Second-order bounds on the occupation of 15a′ in trimethylamine N-oxide

Trimethylamine N-oxide, C₃H₉NO, has the SMILES C[N+](C)(C)[O-], whose order numbers its heavy atoms. The conformer taken has these (x, y, z) in Å and their images under x → −x: C1 (1.23, −0.11, −0.71), N2 (0, 0.39, 0), C4 (0, −0.11, 1.42), O5 (0, 1.75, 0), H on C1 (1.27, −1.21, −0.73), H on C1 (2.08, 0.30, −0.18), H on C1 (1.20, 0.30, −1.72), H on C4 (0.89, 0.30, 1.89), H on C4 (0, −1.21, 1.47). Ĥ is the Coulomb Hamiltonian of 6 electrons (36 more are frozen) in 9 orbitals: 13a′² 14a′² 7a″² of Hartree–Fock (RHF) in cc-pVDZ, and the span of their 6 most occupied MP2 natural virtuals. Its rounded integrals define a finite-basis problem, not the continuum one. Energies are in Eh, with totals counted from E(RHF) = −248.063 Eh. The Fock levels are 13a′ −0.509 (40% on O5), 14a′ −0.353, 7a″ −0.353, 15a′ 0.706 (60% on O5), 16a′ 1.099, 8a″ 1.099, 17a′ 1.447, 18a′ 2.956 and 9a″ 2.956. Percentages are uncertified weights of orbitals on atoms and, below, of vectors in excitations i → a of the RHF determinant (only the largest are listed).

ψ is the lowest of 1292 ¹A′ states (in Cs), and A is the occupation of 15a′, the number of electrons in that orbital. Operators are projected on these states. Enclose ⟨A⟩ in ψ with a width quadratic in the error of the trial states φ: configuration interaction truncated by excitation rank. A sharp floor under the second level may be used. Bounds are rounded outwards. Widths are taken from the printed bounds; other table entries, intermediate steps and diagnostics use unrounded values.

As exceptions, shares of the width and ratios quoted in the text come from the printed numbers. The bound s on the sine of φ's angle to ψ is rounded up.

The one-electron matrix of A has the rounded eigenvalues 0 (×8), 1. Filling the unrounded ones from either end with 3 pairs gives A₋ = 0 ≤ A ≤ A₊ = 2. The second ¹A′ level (98% 14a′ → 15a′), rounded down, is β = 0.466. A verified Cholesky factorization of Ĥ − β plus a rank-one term proves that only ψ lies below it (this step needs the whole matrix, and is not timed below). Let E and a be the means in φ, r = (Ĥ − E)φ, σ = ‖r‖ and f = (A − a)φ. By Temple and Eckart, the sine of φ's angle to ψ is at most s = σ/√(σ² + (β − E)²).

For x ⊥ φ, subtracting [Ĥ, |x⟩⟨φ| − |φ⟩⟨x|] from A leaves ⟨A⟩ unchanged since ψ is an eigenstate (the hypervirial theorem). In φ, the mean becomes a′ = a − 2⟨r, x⟩ and the spread ρ = ‖f − Kx‖, where K is Ĥ − E projected off φ. Splitting ψ along and across φ then puts ⟨A⟩ between a′ ∓ 2sρ + s²(A∓ − a′ ∓ 2σ‖x‖), and solving Kx ≈ f removes the term linear in s.

CISDTQ has E = −0.0824 and σ = 0.01275, so s = 0.01275/√(0.01275² + 0.5484²) ≈ 0.0233. It has a = 0.01782, ‖f‖ = 0.1669 and ⟨r, f⟩ = 0. On f, K has mean 1.9726 and root mean square 2.0468, so the best multiple is x = (1.9726/2.0468²) f = 0.471 f, with ρ = 0.1669×√(1 − (1.9726/2.0468)²) ≈ 0.0445. With x minimizing ρ among m vectors f, Kf, …:
m | ms | ρ | ‖x‖ | a′ | 2sρ | lower | upper
0 | – | 0.167 | 0 | 0.01782 | 0.00776 | 0.010 | 0.027
1 | 8 | 0.0445 | 0.0786 | 0.01782 | 0.00207 | 0.0157 | 0.0210
2 | 15 | 0.0227 | 0.0885 | 0.01790 | 0.00106 | 0.0168 | 0.0201
4 | 25 | 0.00878 | 0.0939 | 0.01785 | 0.000408 | 0.0174 | 0.0194
8 | 38 | 0.00130 | 0.0959 | 0.01786 | 6.03×10⁻⁵ | 0.0177 | 0.0190
16 | 56 | 1.00×10⁻⁵ | 0.0960 | 0.01786 | 4.65×10⁻⁷ | 0.0178 | 0.0190

At m = 8 the bounds are 0.01786 − 6.03×10⁻⁵ − 0.000540×(0.018 + 0.0024) and 0.01786 + 6.03×10⁻⁵ + 0.000540×(1.982 + 0.0024). The two terms in ρ are then 9.3% of the width, against 91% at m = 0. The last x is 49% 13a′² → 15a′², 13% 14a′² → 15a′² and 13% 7a″² → 15a′², and its largest contributions to a′ − a are 8.4×10⁻⁶ (13a′² 14a′² 7a″² → 15a′² 16a′² 8a″²), 8.2×10⁻⁶ (13a′² 14a′ 7a″² → 15a′² 16a′ 8a″²) and 8.2×10⁻⁶ (13a′² 14a′² 7a″ → 15a′² 16a′² 8a″).

Diagonalization gives 0.01787, from which these errors are counted. Each row uses the first m within 15% of its best width, and the last column divides its width by 0.0179, the distance from RHF's 0 to the uncertified true 0.0179 (A₋ or A₊ marks a bound no better than that):
φ | dimension | σ | s | error of a | of the last a′ | width at m = 0 | m used | lower | upper | relative width
RHF | 1 | 0.518 | 0.744 | −0.018 | −0.018 | 1.2 | 0 | A₋ | 1.2 | 67
CISD | 102 | 0.107 | 0.193 | −0.0018 | −0.00057 | 0.16 | 4 | 0.011 | 0.096 | 4.7
CISDT | 394 | 0.0990 | 0.179 | −0.0014 | −0.00046 | 0.14 | 4 | 0.012 | 0.085 | 4.1
CISDTQ | 879 | 0.0128 | 0.0233 | −4.2×10⁻⁵ | −6.9×10⁻⁶ | 0.017 | 8 | 0.0177 | 0.0190 | 0.073
CISDTQ5 | 1197 | 0.00766 | 0.0140 | −1.2×10⁻⁵ | −2.6×10⁻⁶ | 0.0099 | 16 | 0.01785 | 0.01825 | 0.022

For RHF the commutator gains less than 15%. From CISD to CISDTQ5, s falls 14-fold, the plain width 16-fold and the corrected one 210-fold. The largest changes of occupation from RHF are 13a′ −0.018, 14a′ −0.020, 7a″ −0.020, 15a′ +0.018 and 16a′ +0.016 (uncertified).

Changing N2–O5 from 1.36 Å (moving its two sides rigidly), with new orbitals, CISDTQ5 gives:
N2–O5 | RHF | range | s | m | ρ | a′ | lower | upper
1.60 Å | 0 | [0, 2] | 0.033 | 16 | 8.8×10⁻⁵ | 0.0393 | 0.0392 | 0.0415
1.80 Å | 0 | [0, 2] | 0.049 | 16 | 0.00040 | 0.0603 | 0.0601 | 0.0650
2.20 Å | 0 | [0, 2] | 0.093 | 16 | 0.0030 | 0.110 | 0.108 | 0.127

So ⟨A⟩ rises at each step from 1.36 Å to 2.20 Å.